Two-sided bounds on the three lowest D levels of charges −2, −1, +4 with masses 1, 4, ∞

Particles 1, 2 and 3 have charges −2, −1, +4 and masses 1, 4, ∞, and move in continuous space. With ħ = 1,
H = p₁²/2 + p₂²/8 − 8/r₁ − 4/r₂ + 2/r₁₂,
where r₁ and r₂ are measured from particle 3.
The D sector has L = 2 and even parity. Its continuum starts at E∞ = −32, the 1s energy of the pair (1, 3). The pair (2, 3) has the same energy. Enclose its lowest levels E₁ ≤ E₂ ≤ E₃, relative to the binding energies Bₖ = E∞ − Eₖ.

Bounds and the final ranges are rounded outwards (lower ends down, upper ends up). Gaps, shortfalls and percentages in the text come from the printed numbers, unless stated otherwise.

Dropping the repulsion. Removing the positive term 2/r₁₂ lowers every level and leaves the hydrogenic energies −32/n₁² − 32/n₂², of which those with both particles above 1s lie in the continuum. So E₁ ≥ −35.556 (1s3d), E₂ ≥ −35.556 (3d1s), E₃ ≥ −34.000 (1s4d) and E₄ ≥ −34.000 (4d1s). Particle 1's orbital is named first. The radial functions begin 1s ∝ exp(−8r₁), 3d ∝ r₁² exp(−(8/3)r₁), 4d ∝ r₁²(1 − (2/3)r₁) exp(−2r₁), 3d ∝ r₂² exp(−(16/3)r₂), 1s ∝ exp(−16r₂) and 4d ∝ r₂²(1 − (4/3)r₂) exp(−4r₂).

Bazley's projection. Part of the repulsion can be put back: summed over the lowest j of these states, Cauchy–Schwarz gives 1/r₁₂ ≥ Σ |m⟩(D⁻¹)ₘₙ⟨n| with Dₘₙ = ⟨m|r₁₂|n⟩. For 1s3d, 3d1s, 1s4d and 4d1s,
D ≈ [0.684, −7.01e-5, −0.205, −5.05e-5; −7.01e-5, 1.32, −4.78e-5, −0.422; −0.205, −4.78e-5, 1.33, −3.45e-5; −5.05e-5, −0.422, −3.45e-5, 2.63],
2D⁻¹ ≈ [3.07, 2.12e-4, 0.473, 9.90e-5; 2.12e-4, 1.60, 9.67e-5, 0.256; 0.473, 9.67e-5, 1.58, 4.53e-5; 9.90e-5, 0.256, 4.53e-5, 0.802],
whose diagonal keeps 87%, 90%, 80% and 80% of their mean repulsions 3.51, 1.78, 1.98 and 1.00. Adding such a matrix, unrounded, to the j energies and diagonalizing gives the bounds below, for some of the j tried. States left out keep their energies, and are named in brackets where they set a bound.
j | up to | E₁ ≥ | E₂ ≥ | E₃ ≥ | E₄ ≥
1 | 1s3d | −35.556 (3d1s) | −34.000 (1s4d) | −34.000 (4d1s) | −33.280 (1s5d)
2 | 3d1s | −34.036 | −34.000 (1s4d) | −34.000 (4d1s) | −33.280 (1s5d)
3 | 1s4d | −34.036 | −34.000 (4d1s) | −33.280 (1s5d) | −33.280 (5d1s)
4 | 4d1s | −34.033 | −33.280 (1s5d) | −33.280 (5d1s) | −33.118
5 | 1s5d | −34.033 | −33.280 (5d1s) | −33.118 | −32.932
6 | 5d1s | −34.029 | −33.146 | −32.932 | −32.889 (1s6d)
7 | 1s6d | −34.029 | −33.146 | −32.932 | −32.889 (6d1s)
8 | 6d1s | −34.027 | −33.144 | −32.932 | −32.732
18 | 11d1s | −34.023 | −33.142 | −32.932 | −32.731

Temple and Lehmann. Take the bound on E₄ as ρ = −32.731. No level lies between E₃ and ρ, so (H − E₃)(H + 32.731) ≥ 0. Any ψ with ⟨H⟩ < −32.731 and variance σ² then gives E₃ ≥ ⟨H⟩ − σ²/(−32.731 − ⟨H⟩). Temple's bound uses the third Rayleigh–Ritz function, and Lehmann's the function that maximizes the right-hand side, among
ψ = [w₂²P(Ω) + w₁w₂P(Ω − 2) + w₁²P(Ω − 4)] exp(−8r₁ − 2.7r₂) + [w₁²P(Ω − 1) + w₁w₂P(Ω − 2)] exp(−2r₁ − 16r₂) + [w₂²P(Ω − 2) + w₁w₂P(Ω − 3)] exp(−6.2r₁ − 6.2r₂),
where wⱼ = xⱼ + iyⱼ, and each P(n) is any polynomial of degree n in r₁, r₂, r₁₂ (absent for n < 0). For φ = w₂² exp(−8r₁ − 2.7r₂), with θᵢ the angle at particle i,
Hφ/φ ≈ −32.911 − 1.975/r₂ + 2/r₁₂,
[H, r₁₂]φ/φ ≈ −1.75/r₁₂ + 8 cos θ₁ + 0.675 cos θ₂ + 0.5w₁/(w₂r₁₂),
so a factor 1 + 1.6r₁₂ cancels φ's pole at r₁₂ = 0. The table gives the Ritz upper bound, that function's variance, the two lower bounds, and the gap from Lehmann to Ritz.
Ω | terms | Ritz | σ² | Temple | Lehmann | gap/B₃ | seconds
1 | 5 | −32.37 | 0.533 | – | – | – | 0.01
2 | 17 | −32.857 | 0.553 | −37.3 | −33.15 | 0.33 | 0.02
3 | 43 | −32.894 | 0.0108 | −32.961 | −32.942 | 0.054 | 0.08
4 | 90 | −32.8945 | 0.00189 | −32.907 | −32.9021 | 0.0085 | 0.2
5 | 165 | −32.8945 | 4.12e-4 | −32.8971 | −32.8960 | 0.0017 | 0.8
6 | 275 | −32.8945129 | 1.091e-4 | −32.89519 | −32.89486 | 3.9e-4 | 3
Up to Ω = 1 the Ritz value exceeds −32.731, so no lower bound is given. Interval arithmetic certifies −32.89486 ≤ E₃ ≤ −32.8945129, and the upper bound gives the scale B₃ ≈ 0.8945.

A certificate of 10 terms:
ψ = (1 + 0.28r₂ − 0.2r₁r₂ + 0.2r₁r₁₂ + 0.077r₁r₂r₁₂ − 0.075r₁r₁₂²) w₂² exp(−8r₁ − 2.7r₂) + (0.33 − 0.84r₂ − 0.8r₁ + r₁₂) w₂² exp(−6.2r₁ − 6.2r₂)
has ⟨H⟩ ≈ −32.8907 and σ² ≈ 0.0137. Subtracting 0.0137/0.1597 gives E₃ ≥ −32.977, which is 0.092 B₃ short of the upper bound. Refitting without each term in turn, with unrounded coefficients, multiplies the shortfall by 3.8, 1.3, 1.3, 1.3, 1.1, 1.1, 1.2, 1.6, 1.5, 4.3. With so few terms the bound is still weaker than Bazley's −32.932.

What mattered for E₃. With the space at Ω = 4 restricted in one way at a time, the unrounded bounds lie this far from the unrounded Ritz value at Ω = 6, in units of B₃:
restriction | terms | Ritz above | Lehmann below
full space | 90 | 1.0e-5 | 0.0084
without exp(−2r₁ − 16r₂) | 60 | 0.67 | – (Ritz above ρ)
without exp(−6.2r₁ − 6.2r₂) | 76 | 3.0e-4 | 0.11
no r₁₂ in P | 47 | 0.0027 | 0.27
even powers of r₁₂ in P | 60 | 5.8e-4 | 0.24
P linear in r₁₂ | 73 | 6.6e-5 | 0.041
P quadratic in r₁₂ | 85 | 1.1e-5 | 0.0093
only the factor w₂² | 45 | 0.67 | – (Ritz above ρ)
exact cusps for each factor and exponential | 59 | 2.6e-4 | 0.065

Level 2. The lower bound on E₃, rounded down, now serves as ρ = −32.895, with
ψ = [w₂²P(Ω) + w₁w₂P(Ω − 2) + w₁²P(Ω − 4)] exp(−8r₁ − 2r₂) + [w₁²P(Ω − 1) + w₁w₂P(Ω − 2)] exp(−1.5r₁ − 16r₂) + [w₂²P(Ω − 2) + w₁w₂P(Ω − 3)] exp(−6.2r₁ − 6.2r₂). Its first term has Hφ/φ ≈ −32.5 − 2.5/r₂ + 2/r₁₂.
Ω | terms | Ritz | σ² | Temple | Lehmann | gap/B₂ | seconds
1 | 5 | −32.8 | 0.110 | – | – | – | 0.01
2 | 17 | −33.125 | 0.00559 | −33.150 | −33.149 | 0.021 | 0.04
3 | 43 | −33.125 | 0.00393 | −33.143 | −33.141 | 0.014 | 0.1
4 | 90 | −33.1251 | 0.002164 | −33.1346 | −33.1338 | 0.0077 | 0.3
5 | 165 | −33.1251 | 0.00109 | −33.1299 | −33.1296 | 0.0040 | 0.8
6 | 275 | −33.12515 | 5.26e-4 | −33.1275 | −33.1273 | 0.0019 | 3
Up to Ω = 1 the Ritz value exceeds −32.895, so no lower bound is given. So −33.1273 ≤ E₂ ≤ −33.12515, and the upper bound gives the scale B₂ ≈ 1.125.

A certificate of 9 terms:
ψ = (1 − 0.5r₁ + 0.016r₁₂ − 0.0055r₁r₁₂) w₁² exp(−1.5r₁ − 16r₂) + (−0.01 − 0.024r₂ + 0.0058r₁₂) w₁w₂ exp(−1.5r₁ − 16r₂) + (−0.0047) w₂² exp(−6.2r₁ − 6.2r₂) + (−0.017) w₁w₂ exp(−6.2r₁ − 6.2r₂)
has ⟨H⟩ ≈ −33.1251 and σ² ≈ 0.00417. Subtracting 0.00417/0.2301 gives E₂ ≥ −33.144, which is 0.017 B₂ short of the upper bound. Refitted without each term in turn, the shortfall grows by factors of 42, 50, 1.2, 1.1, 1.1, 1.0, 1.1, 1.0, 1.1. With so few terms the bound is still weaker than Bazley's −33.142.

Where the slack in E₂ is. By quadrature, each range of the larger distance holds these shares of the Ritz function's probability and variance:
max(r₁, r₂) | probability at Ω = 4 | σ² at Ω = 2 | σ² at Ω = 4
below 0.06 | < 0.1% | < 0.1% | < 0.1%
0.06 to 0.5 | 0.3% | 42.6% | 50.6%
0.5 to 4 | 64.6% | 56.9% | 41.4%
4 to 9 | 35.1% | 0.5% | 8.0%
above 9 | < 0.1% | < 0.1% | < 0.1%

Level 1. The lower bound on E₂, rounded down, now serves as ρ = −33.128, with
ψ = [w₂²P(Ω) + w₁w₂P(Ω − 2) + w₁²P(Ω − 4)] exp(−8r₁ − 3.5r₂) + [w₁²P(Ω − 1) + w₁w₂P(Ω − 2)] exp(−2.6r₁ − 16r₂) + [w₂²P(Ω − 2) + w₁w₂P(Ω − 3)] exp(−8r₁ − 8r₂). Its first term has Hφ/φ ≈ −33.531 − 1.375/r₂ + 2/r₁₂.
Ω | terms | Ritz | σ² | Temple | Lehmann | gap/B₁ | seconds
0 | 1 | −32.8 | 0.578 | – | – | – | 0.01
1 | 5 | −33.82 | 0.522 | −34.58 | −34.58 | 0.38 | 0.01
2 | 17 | −33.986 | 0.0628 | −34.060 | −34.022 | 0.018 | 0.03
3 | 43 | −33.99938 | 0.00763 | −34.0082 | −34.0031 | 0.0019 | 0.09
4 | 90 | −34.00029 | 9.57e-4 | −34.0014 | −34.00094 | 3.3e-4 | 0.3
5 | 165 | −34.00034 | 1.68e-4 | −34.00054 | −34.00050 | 8.0e-5 | 0.9
6 | 275 | −34.000345 | 4.65e-5 | −34.000399 | −34.000389 | 2.2e-5 | 3
Up to Ω = 0 the Ritz value exceeds −33.128, so no lower bound is given. So −34.000389 ≤ E₁ ≤ −34.000345, and the upper bound gives the scale B₁ ≈ 2.000.

A certificate of 8 terms:
ψ = (1 + 0.35r₁ + 0.15r₁₂ − 0.39r₁r₂ + 0.35r₁² + 0.39r₂r₁₂ − 0.074r₁r₁₂) w₁² exp(−2.6r₁ − 16r₂) + (−0.042) w₁w₂ exp(−8r₁ − 8r₂)
has ⟨H⟩ ≈ −33.99741 and σ² ≈ 0.00579. Subtracting 0.00579/0.86941 gives E₁ ≥ −34.0041, which is 0.0019 B₁ short of the upper bound. Refitted without each term in turn, the shortfall grows by factors of 60, 2.3, 1.9, 1.6, 4.9, 1.6, 1.5, 1.1.

Lehmann's bound on E₁ at Ω = 4, with other proved values of ρ, each rounded down, and its shortfall from the upper bound −34.000345:
level that ρ bounds, and how | ρ | E₁ ≥ | shortfall/B₁
E₂, Bazley, j = 1 | −34 | −36.4 | 1.2
E₂, Bazley, j = 18 | −33.142 | −34.00096 | 3.1e-4
E₂, as above | −33.128 | −34.00094 | 3.0e-4

Bazley's slack. At j = 18, with an eigenvector of about 0.945 3d1s − 0.321 4d1s − 0.057 5d1s − 0.027 6d1s + …, the bound E₁ ≥ −34.023 falls short of the best upper bound by 0.011 B₁. By the unrounded bounds, adding the single state 2p2p recovers 2.2% of the shortfall, 2p3p 0.26%, 3p2p 1.3% and 3d2s 0.039%. Adding 2s3d or 3s3d recovers under 0.001%. These gains needn't add, and these states together recover 3.3%.

What follows. Far out, particle 2 feels −2/r and has reduced mass 4, so B = 8/ν² defines an effective quantum number ν. Particle 1 doesn't stay in its 1s orbital, of mean radius 0.188, in E₁ (⟨r₁⟩ ≈ 1.75) and E₂ (⟨r₁⟩ ≈ 3.50), so ν isn't given there. The last 3 columns show how far each lower bound falls short of the best upper one, divided by that level's scale.
k | Bₖ | ν | no repulsion | Bazley | Lehmann
1 | 2.000345 to 2.000389 | – | 0.78 | 0.011 | 2.2e-5
2 | 1.12515 to 1.12730 | – | 2.2 | 0.015 | 0.0019
3 | 0.8945129 to 0.8948600 | 2.989 to 2.991 | 1.2 | 0.042 | 3.9e-4